Certifying the spin gap of linear [3]phenylene in the Hubbard model

The molecule is C₁₈H₁₀, with the SMILES C1=CC=C2C(=C1)C1=CC3=C4C=CC=CC4=C3C=C21. Its 18 carbons, numbered in that order, have one π orbital each, and the 22 bonds are 1–2–3–4–5–6, 7–8–…–18, 1–6, 4–18, 5–7, 7–18, 9–16 and 10–15. The Hamiltonian is H = −t Σ hᵢⱼ + U Σ nᵢ↑nᵢ↓, where hᵢⱼ = Σσ (c†ᵢσ cⱼσ + h.c.) hops along a bond. Here t = 1 and U = 2, so energies are in units of t.

For 18 π electrons in this finite lattice model, E(M) is the lowest energy with Sᶻ = M, that is, with total spin at least M. Is the ground state a singlet, and by what margin?

Bounds are rounded outwards (lower ones down, upper ones up). Gaps and percentages come from the rounded numbers.

The Hückel levels are ±2.6353, ±2.3557, ±1.7212, ±1.4773, ±1.3283, ±1.0953, ±0.8290, ±0.8009 and ±0.2624, so 18 free electrons close a shell below a gap of 0.5248. Atoms 1, 3, 5, 8, 10, 12, 14, 16 and 18 form one sublattice, against nine in the other, so Lieb's theorem gives S = 0, but not the size of the gap.

Free electrons have −25.01 at M = 0 and −24.49 at M = 1. With the interaction, matrix-product states of bond dimension 200 give E(0) ≤ −17.205 and E(1) ≤ −16.793.

The trial states suggest Δ = E(1) − E(0) ≈ 0.412, but a positive lower bound on Δ needs a lower bound on E(1) above −17.205. We minimize ⟨H⟩ over moments for which ⟨A†B⟩ is a positive semidefinite matrix, and verify the dual solution in interval arithmetic. The sector enters as ⟨A†Z⟩ = 0 for Z = Σnᵢ − 18 and, for M = 1, the total Sᶻ − 1. Moments are averaged over particle–hole conjugation and the four permutations of the atoms that preserve H. Rung 0 draws A and B from 1, cᵢσ, nᵢ, nᵢ↑nᵢ↓, cᵢ↑cᵢ↓ and the spins Sᵢ, and each later rung adds a family, all together with adjoints, spin-rotated images and i ↔ j.

rung | added | moments | seconds | E(0) ≥ | E(1) ≥ | Δ ≥ | Δ ≤
0 | – | 210 and 357 | 0.2 | −25.011 | −24.486 | −7.281 | 8.218
1 | nᵢ↓cᵢ↑ on the 18 atoms | 271 and 479 | 0.3 | −18.086 | −17.716 | −0.511 | 1.293
2 | Sᶻᵢcⱼ↑ + S⁻ᵢcⱼ↓ on the 22 bonds | 564 and 1086 | 2.1 | −17.621 | −17.270 | −0.065 | 0.828
3 | Sᶻᵢcₖ↑ + S⁻ᵢcₖ↓ on the 30 pairs i, k two bonds apart | 1322 and 2635 | 27 | −17.498 | −17.156 | 0.049 | 0.705
4 | c†ᵢσ cⱼσ′ and cᵢσ cⱼσ′ on the 22 bonds | 1765 and 3540 | 51 | −17.488 | −17.143 | 0.062 | 0.695

Rung 3 is the first to prove Δ > 0, and the last bracket is 154% as wide as the expected gap. So the ground state is a singlet, and these bounds put every other spin at least 0.062 higher. The differences of each rung's two lower bounds, 0.370, 0.351, 0.342 and 0.345 from rung 1 on, are only estimates. At rung 2, a rotation-invariant mixture with only ⟨S²⟩ ≥ 2 has 564 moments and gives E(1) ≥ −17.621, a loss of 0.351.

Some uncertified moments at rung 4, beside the symmetry-averaged trial states', are:

moment | M = 0, optimum | M = 0, trial | M = 1, optimum | M = 1, trial
⟨Sᶻ₁⟩ | 0.000 | 0.000 | 0.048 | 0.042
⟨Sᶻ₃⟩ | 0.000 | 0.000 | 0.027 | 0.016
⟨Sᶻ₄⟩ | 0.000 | 0.000 | 0.063 | 0.065
⟨Sᶻ₇⟩ | 0.000 | 0.000 | 0.113 | 0.146
⟨Sᶻ₈⟩ | 0.000 | 0.000 | −0.003 | −0.038
⟨h₁₂⟩ | 1.271 | 1.315 | 1.159 | 1.152
⟨h₁₆⟩ | 1.181 | 1.163 | 1.248 | 1.295
⟨h₃₄⟩ | 1.263 | 1.304 | 1.158 | 1.149
⟨h₄₅⟩ | 1.012 | 1.049 | 0.877 | 0.889
⟨h₄,₁₈⟩ | 0.606 | 0.529 | 0.798 | 0.817
⟨h₇₈⟩ | 1.208 | 1.221 | 1.190 | 1.211
⟨h₇,₁₈⟩ | 1.019 | 1.090 | 0.749 | 0.656

For other values of U the first rungs give these lower bounds on Δ.

U | E(0) ≤ | E(1) ≤ | difference | rung 1 | rung 2
1 | −20.800 | −20.339 | 0.461 | 0.142 | 0.279
4 | −11.900 | −11.559 | 0.341 | −1.588 | −0.695
8 | −6.815 | −6.614 | 0.201 | −1.919 | −0.932
16 | −3.567 | −3.464 | 0.103 | −1.296 | −0.624